Blume–Capel model on the hyperoctagon lattice, with J₁, J₂, h and D

The infinite hyperoctagon lattice has sites (1,0,−1), (0,0,0), (−1,1,0), (0,−1,1), repeated with periods (2,2,2), (2,−2,2) and (−2,2,2), with metric R² = x² + y² + z². Each site has a spin S = 0 or ±1, and H = Σ J SᵢSⱼ + Σ D Sᵢ² − Σ h Sᵢ, counting each pair once, with couplings labelled by symmetry class.

class | R² | example | pairs per site
1 | 2 | (0,0,0) to (−1,1,0) | 3/2
2 | 6 | (2,1,−1) to (0,0,0) | 3

Bound the ground-state energy per site, E₀, for (J₁, J₂, h, D) = (−8, 3, 2, 1), (6, 2, 11, 4) and (3, −2, 2, 1).

With spatial averages M = ⟨S⟩, Q = ⟨S²⟩ and C = ⟨SᵢSⱼ⟩, the energy per site is E = (3/2)J₁C₁ + 3J₂C₂ − hM + DQ. An inequality that holds in every state of a small cluster can be averaged over all the cluster's symmetry images. That makes it a linear constraint on these moments in any configuration, periodic or not. Below, a, b, c, … are the values on a cluster's sites, in order, and brackets give the classes of their pairs. Each step adds a constraint that the last optimum violates, and minimizes E again. The steps were picked from a wider search, with the final certificate known.

For (−8, 3, 2, 1), E = −2M + Q − 12C₁ + 9C₂. Term by term, E ≥ −23 at the moments (M, Q, C₁, C₂) = (1, 0, 1, −1).
On the site a (0,0,0), the integer N = a has ⟨N⟩ = M and ⟨N²⟩ = Q, so N(N−1) ≥ 0 gives L₁ = −M + Q ≥ 0. It was −1 at the last optimum; now linear programming gives E ≥ −22 at (1, 1, 1, −1).
On (2,1,−1), (0,0,0) [in class 2], (a+b)(a+b−1) ≥ 0 gives L₂ = −M + Q + C₂ ≥ 0. It was −1; now E ≥ −20 at (0, 1, 1, −1).
On the triangle a (1,0,−1), b (0,0,0), c (−1,1,0) [ab, bc in class 1; ac in 2], (a−b+c)(a−b+c−1) ≥ 0 gives L₃ = −M + 3Q − 4C₁ + 2C₂ ≥ 0. It was −3; now E ≥ −12 at (−1, 1, 1/2, −1).
On the sites of L₃, (a−b+c)(a−b+c+1) ≥ 0 gives L₄ = M + 3Q − 4C₁ + 2C₂ ≥ 0. It was −2; now E ≥ −11 at (0, 1, 1/4, −1).
On (1,0,−1), (−1,1,0), (0,−1,1) [all pairs in class 2], (a+b+c)(a+b+c−1) ≥ 0 gives L₅ = −M + Q + 2C₂ ≥ 0. It was −1; now E ≥ −19/2 at (0, 1, 1/2, −1/2).
On the sites of L₃, −ab + ac − bc ≥ −1 in all 3³ states, so L₆ = 1 − 2C₁ + C₂ ≥ 0. It was −1/2; now E ≥ −7 at (1, 1, 1/2, 0).
On the centred triangle a (1,0,−1), b (0,0,0), c (−1,1,0), d (0,−1,1) [ab, bc, bd in 1; ac, ad, cd in 2], N = a−b+c+d has ⟨N⟩ = 2M and ⟨N²⟩ = 4Q − 6C₁ + 6C₂, so N(N−1) ≥ 0 gives L₇ = −M + 2Q − 3C₁ + 3C₂ ≥ 0. It was −1/2; now E ≥ −6 at (1, 1, 2/3, 1/3).
The certificate is E + 6 = 3L₆ + 2L₇ + 3(1 − Q), in which no term is negative. From above, a search of periodic cells suggests S = −1 where x ≡ 0, 3 mod 4; otherwise S = +1 (8-site cell). Per cell SᵢSⱼ sums to 4 over 12 and −8 over 24 pairs, and the moments are (0, 1, 1/3, −1/3), so E₀ = −6.
Relative to the ordering energy (a uniformly random configuration’s energy minus this one’s), 2/3 + 6 = 20/3, the gap went 255%, 240%, 210%, 90%, 75%, 53%, 15%, 0, and dropping one constraint reopens it to 23% (L₆) or 15% (L₇). The simpler choice of S = +1 everywhere has moments (1, 1, 1, 1), so the certificate's nonzero term is L₇ = 1, and it lies 2·1 = 2 above the lower bound.

For (6, 2, 11, 4), E = −11M + 4Q + 9C₁ + 6C₂. With L₁ to L₇, E ≥ −16 at (1, 1, −1, 0).
On (0,0,0), (−1,1,0) [in class 1], (a+b)(a+b−1) ≥ 0 gives L₈ = −M + Q + C₁ ≥ 0. It was −1; now E ≥ −8 at (0, 1, −1, −1/2).
On the centred triangle a (1,0,−1), b (0,0,0), c (−1,1,0), d (0,−1,1), add these lines, whose means follow the arrows:
  −2(a + c + d) − 3b → −9M
  2b² + a² + c² + d² → 5Q
  3(ab + bc + bd) → 9C₁
  2(ac + ad + cd) → 6C₂
Over 3⁴ states the least sum is −1, so L₉ = 1 − 9M + 5Q + 9C₁ + 6C₂ ≥ 0. It was −6; now E ≥ −4 at (1, 1, 0, 1/2).
On the sites of L₂, −a − b + ab ≥ −1 in all 3² states, so L₁₀ = 1 − 2M + C₂ ≥ 0. It was −1/2; now E ≥ −7/2 at (3/4, 1, −1/4, 1/2).
On the sites of L₉, add:
  −(a + b + c + d) → −4M
  ab + bc + bd → 3C₁
  ac + ad + cd → 3C₂
Over 3⁴ states the least sum is −2, so L₁₁ = 2 − 4M + 3C₁ + 3C₂ ≥ 0. It was −1/4; now E ≥ −51/16 at (11/16, 13/16, −1/8, 3/8).
On a (1,−1,−2), b (2,2,−2), c (1,0,−1), d (2,1,−1), e (0,0,0), f (−1,1,0), g (3,1,0), k (0,−1,1), add:
  −2(b + f + g + k) − 3a − 6(d + e) − 7c → −30M
  2(c² + d² + e²) → 6Q
  4(cd + ce) + 3ac + 2(bd + dg + ef + ek) → 19C₁
  2(ad + ae + de) + bc + bg + cf + cg + ck + fk → 12C₂
Over 3⁸ states the least sum is −9, so L₁₂ = 9 − 30M + 6Q + 19C₁ + 12C₂ ≥ 0. It was −37/8; now E ≥ −12/5 at (1/5, 1, −3/5, 1/5).
The certificate is E + 12/5 = (3/5)L₉ + (4/35)L₁₁ + (6/35)L₁₂ + (1/35)(1 − Q). Take S = 0 at (7,1,0); S = −1 at (2,1,−5), (0,0,−4), (0,3,−3), (4,3,−3), (1,−1,−2), (2,2,−2), (6,1,−1), (0,0,0), (3,1,0), (0,4,0), (−1,−2,1), (−5,2,1), (−1,2,1), (2,−2,2), (2,2,2), (−3,3,2), (−3,0,3), (1,0,3), (6,1,3), (1,4,3), (−1,1,4), (0,3,5), (2,1,7), (0,3,9); otherwise S = +1, with periods (4,4,4), (4,−4,4), (8,0,−8) (64-site cell). Per cell SᵢSⱼ sums to −49 over 96 and 30 over 192 pairs, and the moments are (15/64, 63/64, −49/96, 5/32), so −12/5 ≤ E₀ ≤ −147/64. The gap, (3/5)·(5/32) + (6/35)·(5/96) + (1/35)·(1/64) = 33/320, comes from L₉ = 5/32, L₁₂ = 5/96 and 1 − Q = 1/64. The search did not close it.
Relative to the ordering energy, 8/3 + 147/64 = 953/192, the gap went 276%, 115%, 34%, 24%, 18%, 2.1%, and dropping one constraint widens it to 27% (L₉), 3.5% (L₁₁) or 18% (L₁₂). The simpler choice of S = 0 at (3,1,−4), (6,1,−1), (3,5,0); S = −1 at (1,0,−5), (0,3,−3), (−4,0,0), (0,0,0), (3,1,0), (7,1,0), (0,3,1), (1,−1,2), (−3,0,3), (0,0,4), (1,0,7); otherwise S = +1, with periods (2,2,2), (−2,6,−2), (−6,−2,10) (32-site cell) has moments (7/32, 29/32, −7/16, 7/96), so the certificate's nonzero terms are L₉ = 1/16, L₁₁ = 1/32, L₁₂ = 7/16 and 1 − Q = 3/32, and it lies (3/5)·(1/16) + (4/35)·(1/32) + (6/35)·(7/16) + (1/35)·(3/32) = 19/160 above the lower bound.

For (3, −2, 2, 1), E = −2M + Q + (9/2)C₁ − 6C₂. With L₁ to L₁₂, E ≥ −19/2 at (0, 1, −1, 1).
The certificate is E + 19/2 = 2L₈ + (1 − Q) + (5/2)(1 + C₁) + 6(1 − C₂). Take S = −1 where 2x + y ≡ 0, 1 mod 4; otherwise S = +1 (8-site cell). Per cell SᵢSⱼ sums to −12 over 12 and 24 over 24 pairs, which matches the optimum, so E₀ = −19/2.
Relative to the ordering energy, 2/3 + 19/2 = 61/6, dropping one constraint reopens the gap to 6.4% (L₈). For general couplings the multipliers are h on L₈, h − D on (1 − Q), (3J₁ − 2h)/2 on (1 + C₁) and −3J₂ on (1 − C₂). Varying h alone, the proof holds for 1 ≤ h ≤ 9/2.

The searches whose results were kept took 2 s.